5 to 39 fermions held together by springs and Coulomb repulsion

N identical fermions move in the three-dimensional continuum at zero total momentum, with H = Σpᵢ²/2m + Σv(rᵢⱼ) over all pairs and v(r) = r² + 3/r. Units are ħ = m = 1. They have two spin states. Bound the bottom E of the spectrum when these hold 3 + 2, 9 + 9 or 20 + 19 particles.

Bounds are rounded outwards (lower ones down, upper ones up), with each boson energy in the summary rounded up. Gaps come from the printed numbers.

Pairs. At zero total momentum H is the sum over pairs of ap² + v with a = 2/N (Hall–Post), so an even pair is above that operator's lowest even level, and an odd pair above its lowest odd one. Even pairs outnumber odd ones by at most Σ(column − row) over the Young diagram whose columns are the spin populations.
Stars. H is also half the sum, over each choice of a central particle, of the others moving independently around it in ap² + v with a = 1/(N − 1) (Lévy-Leblond). They must fill its levels by Pauli's rule. Let Fₙ be the sum of the lowest n states; labels such as 1p count the levels within a partial wave. A spin state with n particles then contributes [(N − n)Fₙ + nFₙ₋₁]/2.
Upper bounds come from determinants of oscillator orbitals, the lowest being exp(−r²/2s), filled in the order x, y, z, xx, xy, xz, yy, …. With Q quanta, their internal kinetic energy is (Q + (3/2)(N − 1))/2s, and their potential energy is a sum of Talmi integrals Iₖ, the means of v in the densities r²ᵏ exp(−r²/2s). As v is convex in r², any tangent α + λr² lies below it, and that solvable problem bounds E from the same side (envelope theory).

N = 3 + 2. At a = 2/5 the even and odd levels are at least 5.095 and 5.678. The diagram gives −2, so at least 6 of the 10 pairs are odd, and E ≥ 4 × 5.095 + 6 × 5.678 ≥ 54.44. At a = 1/4 the lowest states are at or above 4.838 (1s) and 5.217 (1p ×3), so E ≥ F₃ + 3 F₂ + F₁ = 1 × 15.272 + 3 × 10.055 + 1 × 4.838 ≥ 50.27. The determinant has Q = 3 and ⟨H⟩ = 4.5/s + (7/2)I₀ + (11/2)I₁ + I₂. At s = 0.494, I₀, I₁, … ≈ 4.8876, 4.7404, 5.2743, so ⟨H⟩ ≈ 9.109 + 48.453 and E ≤ 57.57. The tangent at r = 1.43 has α ≈ 3.147 and λ ≈ 0.4870, so E ≥ 10α + 9√(10λ) ≥ 51.33.

N = 9 + 9. At a = 1/9 the even and odd levels are at least 4.526 and 4.699. The diagram gives −63, so at least 108 of the 153 pairs are odd, and E ≥ 45 × 4.526 + 108 × 4.699 ≥ 711.1. At a = 1/17 the lowest states are at or above 4.360 (1s), 4.452 (1p ×3) and 4.624 (1d ×5), so E ≥ 9 F₉ + 9 F₈ = 9 × 40.836 + 9 × 36.212 ≥ 693.4. The determinant has Q = 26 and ⟨H⟩ = 25.75/s + (103/4)I₀ + (171/2)I₁ − (51/4)I₂ + 44I₃ + (21/2)I₄. At s = 0.317, I₀, I₁, … ≈ 5.2024, 4.4193, 4.4864, 4.7965, 5.2146, so ⟨H⟩ ≈ 81.23 + 720.41 and E ≤ 801.7. The tangent at r = 1.32 has α ≈ 3.409 and λ ≈ 0.3478, so E ≥ 153α + 51.5√(36λ) ≥ 703.8.

N = 20 + 19. At a = 2/39 the even and odd levels are at least 4.331 and 4.411. The diagram gives −342, so on average at least 541.5 of the 741 pairs are odd, and E ≥ 199.5 × 4.331 + 541.5 × 4.411 ≥ 3252. At a = 1/38 the lowest states are at or above 4.216 (1s), 4.257 (1p ×3), 4.337 (1d ×5), 4.450 (1f ×7) and 4.594 (1g ×9), so E ≥ 9.5 F₂₀ + 20 F₁₉ + 9.5 F₁₈ = 9.5 × 88.198 + 20 × 83.604 + 9.5 × 79.010 ≥ 3260. The determinant has Q = 87 and ⟨H⟩ = 72/s + ⟨V⟩. At s = 0.242, ⟨H⟩ ≈ 298 + 3484 and E ≤ 3782. The tangent at r = 1.27 has α ≈ 3.543 and λ ≈ 0.2677, so E ≥ 741α + 144√(78λ) ≥ 3283.

Summary. The first bound puts every pair in the even level. The gap is between the best lower bound and the upper one, relative to the trial state's kinetic energy.
N | no Pauli rule | parity | stars | envelope | upper bound | gap
3 + 2 | 50.95 | 54.44 | 50.27 | 51.33 | 57.57 | 34% (parity)
9 + 9 | 692.4 | 711.1 | 693.4 | 703.8 | 801.7 | 112% (parity)
20 + 19 | 3209 | 3252 | 3260 | 3283 | 3782 | 167% (envelope)
Subtracting the energy of a Gaussian state of as many bosons proves that antisymmetry costs at least 54.44 − 53.81 = 0.63 for N = 5; for the rest it proves nothing.